How small can Mo²⁷⁺ be?

Mo²⁷⁺ (phosphorus-like molybdenum) has 15 electrons and a fixed nucleus, with H = Σᵢ(−½∇ᵢ² − 42/rᵢ) + W (continuum, nonrelativistic, atomic units), where W sums 1/rᵢⱼ over 105 pairs. What do bounds on energies prove about ⟨Σrᵢ⟩, ⟨Σrᵢ²⟩ and ⟨Σ1/rᵢ²⟩ in an exact ground state, of energy E?

Bounds are rounded outwards (lower ones down, upper ones up), as are the two percentages that pin ⟨Σ1/rᵢ²⟩. The gap and percentages come from the printed numbers.

The Hartree–Fock determinant [Ne] 3s² 3p³ ⁴S° gives E ≤ −3468.1. So for an observable A and any number t, a lower bound L on H + tA gives, in the ground state, t⟨A⟩ ≥ L − E ≥ L + 3468.1. Smearing the 15 electrons to Gaussians of width s lowers their repulsion, and their difference from a screening charge (charges q shaped like exp(−r²/a²)) has a positive Coulomb energy. Dropping that square gives Onsager's inequality W ≥ Σᵢu(rᵢ) − D, with u(r) = maxₛ[Σq erf(r/√(a² + s²))/r − 1/(√(2π)s)] and D = ΣΣqq′/√(π(a² + a′²)). That leaves independent electrons, whose lowest levels we add up. At t = 0, (q, a) = (1.8, 0.037), (6.6, 0.11), (6.5, 0.32) gives D ≤ 545.14 (the unrounded sum of self-energies near 34.9, 158, 52.7 and cross terms near 116, 41.0, 143). At a few radii, with one term for each Gaussian and the smeared electron's self-energy last, adding the terms as rounded:

r | best s | u(r) | screened charge 42 − ru
0.02 | 0.026 | 42 + 65 + 23 − 15 = 115 | 39.7
0.05 | 0.034 | 30.3 + 60.8 + 22.6 − 11.7 = 102.0 | 36.9
0.1 | 0.051 | 17.6 + 49.9 + 21.9 − 7.8 = 81.6 | 33.8
0.2 | 0.091 | 9.0 + 31.4 + 19.7 − 4.4 = 55.7 | 30.9
0.5 | 0.23 | 3.59 + 13.13 + 12.05 − 1.73 = 27.04 | 28.5
1 | 0.49 | 1.79 + 6.57 + 6.40 − 0.81 = 13.95 | 28.1

Lower bounds on the filled levels of −½∇² − 42/r + u are 1s² −774.06, 2s² −150.71, 2p⁶ −144.22, 3s² −56.87, 3p³ −54.49, so E ≥ −2992.07 − 545.14 ≥ −3537.3. That gap, 69.2 or 2.0% of the upper bound's size, gets divided by t, so t can't be small, while a large t distorts the atom.

The virial theorem puts the kinetic energy at T ≤ 3537.3. Hardy's inequality gives ⟨Σ1/rᵢ²⟩ ≤ 8T ≤ 28299. Filling oscillator shells, 2 × 1.5 + 6 × 2.5 + 7 × 3.5 = 42.5, gives ⟨Σrᵢ²⟩ ≥ 42.5²/2T ≥ 0.25. Filling hydrogenic ones gives ⟨Σ1/rᵢ⟩ ≤ 2√((2/2 + 8/8 + 5/18)T) ≤ 180, so ⟨Σrᵢ⟩ ≥ 15²/180 ≥ 1.25. Adding tA to the one-electron potential, and refitting the screening, gives, around the best t:

A | t | L | ⟨A⟩
Σ1/rᵢ² | −0.015 | −3677.5 | ≤ 13960
Σ1/rᵢ² | −0.03 | −3840.7 | ≤ 12420
Σ1/rᵢ² | −0.07 | −4464.7 | ≤ 14238
Σ1/rᵢ² | 0.02 | −3376.9 | ≥ 4560
Σ1/rᵢ² | 0.05 | −3178.0 | ≥ 5802
Σ1/rᵢ² | 0.1 | −2923.1 | ≥ 5450
Σrᵢ | 100 | −3254.7 | ≥ 2.13
Σrᵢ | 200 | −3016.5 | ≥ 2.25
Σrᵢ | 500 | −2373.6 | ≥ 2.18
Σrᵢ² | 200 | −3386.0 | ≥ 0.41
Σrᵢ² | 500 | −3237.9 | ≥ 0.46
Σrᵢ² | 1000 | −3031.9 | ≥ 0.43

With the term 500r², (q, a) = (1.7, 0.035), (6.1, 0.11), (7.1, 0.2) gives D ≤ 651.00 and, per electron, the lower bounds 1s² −762.71, 2s² −129.88, 2p⁶ −126.05, 3d⁵ −9.07, so H + tA ≥ −2586.83 − 651.00 ≥ −3237.9. Hence ⟨Σrᵢ²⟩ ≥ (−3237.9 + 3468.1)/500 ≥ 0.46. Compared with t = 0, this filling has 5 more in 3d, with 2 fewer in 3s and 3 fewer in 3p.

With the term 200r, (q, a) = (1.8, 0.036), (6.4, 0.11), (6.8, 0.21) gives D ≤ 656.58 and, per electron, the lower bounds 1s² −755.27, 2s² −112.81, 2p⁶ −110.10, 3d⁵ 7.38, so H + tA ≥ −2359.86 − 656.58 ≥ −3016.5. Hence ⟨Σrᵢ⟩ ≥ (−3016.5 + 3468.1)/200 ≥ 2.25.

The term −0.03/r² lowers the effective l of s states to √(¼ − 0.06) − ½ = −0.064. Then (q, a) = (1.9, 0.034), (6.8, 0.11), (6.2, 0.32) gives D ≤ 566.51 and, per electron, the lower bounds 1s² −892.89, 2s² −162.10, 2p⁶ −146.62, 3s² −59.60, 3p³ −55.08, so H + tA ≥ −3274.14 − 566.51 ≥ −3840.7. Hence ⟨Σ1/rᵢ²⟩ ≤ (−3840.7 + 3468.1)/(−0.03) ≤ 12420.

For comparison, per electron in the determinant's (not canonical) orbitals:

subshell | ⟨1/r²⟩ | ⟨r⟩ | ⟨r²⟩
1s | 3457 | 0.0363 | 0.00176
2s | 366 | 0.156 | 0.0286
2p | 121 | 0.134 | 0.0217
3s | 86.9 | 0.386 | 0.169
3p | 28.6 | 0.371 | 0.158
sum over all 15 | 8632 | 3.07 | 1.00

So ⟨Σ1/rᵢ²⟩, of which 1s supplies 80%, is pinned between 67% and 144% of the determinant's value. The bound on ⟨Σrᵢ⟩ reaches 73% (from T alone, 41%), and that on ⟨Σrᵢ²⟩, of which 3p supplies 47%, reaches 46% (from T alone, 25%). Neither gets an upper bound, since for t < 0 the energy is unbounded below.